First stop band for sound in a laminate of two layers

Longitudinal waves cross an infinite laminate of period 1, obeying −(p u′)′ = λ w u with λ = (2πν)². Its layers have thicknesses d = 0.3 and 0.7, moduli p = 2 and 10, and densities w = 1 and 3. Bound the frequencies ν₁ and ν₂ at the edges of the first gap.

Bounds are rounded outwards (lower ones down, upper ones up). Percentages come from the printed numbers, and those after “at least” are rounded down.

The edges are the two lowest antiperiodic eigenvalues λⱼ = 1/xⱼ, and by Hadamard's theorem the period's transfer matrix has (2 + tr T)/4 = Π(1 − λxⱼ). A layer with r = d/p, m = wd and φ² = λrm multiplies (u, pu′) by [[cos φ, r sin φ/φ], [−λm sin φ/φ, cos φ]]. The running product T is a power series with exact rational coefficients, shown here cut short and rounded:

through layer | r | m | T₁₁ | T₁₂ | T₂₁ | T₂₂
1 | 0.15 | 0.3 | 1 − 0.0225λ + 8.4375×10⁻⁵λ² | 0.15 − 0.001125λ | −0.3λ + 0.00225λ² | 1 − 0.0225λ + 8.4375×10⁻⁵λ²
2 | 0.07 | 2.1 | 1 − 0.117λ + 0.0033105λ² | 0.22 − 0.01544λ | −2.4λ + 0.123λ² | 1 − 0.411λ + 0.0127185λ²

The full, unrounded product has
(2 + tr T)/4 ≈ 1 − 0.132 λ + 0.004007250 λ² − 4.747800×10⁻⁵ λ³ + 3.007471×10⁻⁷ λ⁴ − 1.185179×10⁻⁹ λ⁵ + …

The xⱼ are the Green's operator's eigenvalues, all positive, and Newton's identities give its traces sₙ = Σ xⱼⁿ:
s₁ = Σr Σm/4 = 0.22×2.4/4 = 0.132
s₂ ≈ 0.132 s₁ − 0.004007250 × 2 ≈ 0.009409500
s₃ ≈ 0.132 s₂ − 0.004007250 s₁ + 4.747800×10⁻⁵ × 3 ≈ 0.0008555310
s₄ ≈ 0.132 s₃ − 0.004007250 s₂ + 4.747800×10⁻⁵ s₁ − 3.007471×10⁻⁷ × 4 ≈ 8.028798×10⁻⁵
s₅ ≈ 0.132 s₄ − 0.004007250 s₃ + 4.747800×10⁻⁵ s₂ − 3.007471×10⁻⁷ s₁ + 1.185179×10⁻⁹ × 5 ≈ 7.582658×10⁻⁶

Since x₁ ≤ s₁, ν₁ ≥ 0.438 (Lyapunov, Krein). The ratio sₙ/sₙ₋₁ bounds x₁ from below, being a weighted mean of the xⱼ. Likewise the roots of (s₃ − xs₂)(s₅ − xs₄) = (s₄ − xs₃)² are Ritz values, and bound x₁ and x₂ from below. From these s₂ to s₅, x² − 0.113023x + 0.00174365 ≈ 0, so x₁ ≥ 0.094589 and x₂ ≥ 0.0184. Each leaves less of s₅ for the other: x₁⁵ + x₂⁵ ≤ s₅, with x₂ ≤ x₁, gives x₁ ≤ 0.094611 and x₂ ≤ 0.0256. The exact traces confirm all four. Without rounding, in terms of ν = 1/(2π√x), and ending at other traces, against a true gap of about 0.59415 (uncertified, from the roots of 2 + tr T):

last trace | ν₁ | ν₂ | share of the gap proved
1 | ≥ 0.438 | ≥ 0.619 | none
2 | [0.511, 0.597] | ≥ 0.620 | 3.87%
3 | [0.516, 0.528] | ≥ 0.734 | 34.7%
4 | [0.5173, 0.5186] | [0.851, 1.573] | 55.9%
5 | [0.517428, 0.517487] | [0.997, 1.173] | 80.7%
6 | [0.5174380, 0.5174405] | [1.077, 1.123] | 94.2%
7 | [0.5174384, 0.5174386] | [1.1039, 1.1137] | 98.7%
8 | [0.5174384, 0.5174386] | [1.1100, 1.1120] | 99.7%
9 | [0.5174384, 0.5174385] | [1.11127, 1.11167] | 99.9%

Nine traces take 24 ms and forbid 0.5174385 < ν < 1.11127, a band 73% as wide as its central frequency. By their upper bounds, the two edges supply at least 71% and 15% of s₁, and 98% and 1.0% of s₃. The travel time is Σ√(rm) ≈ 0.212 + 0.383, so Bragg's condition gives ν ≈ 0.840, inside the gap.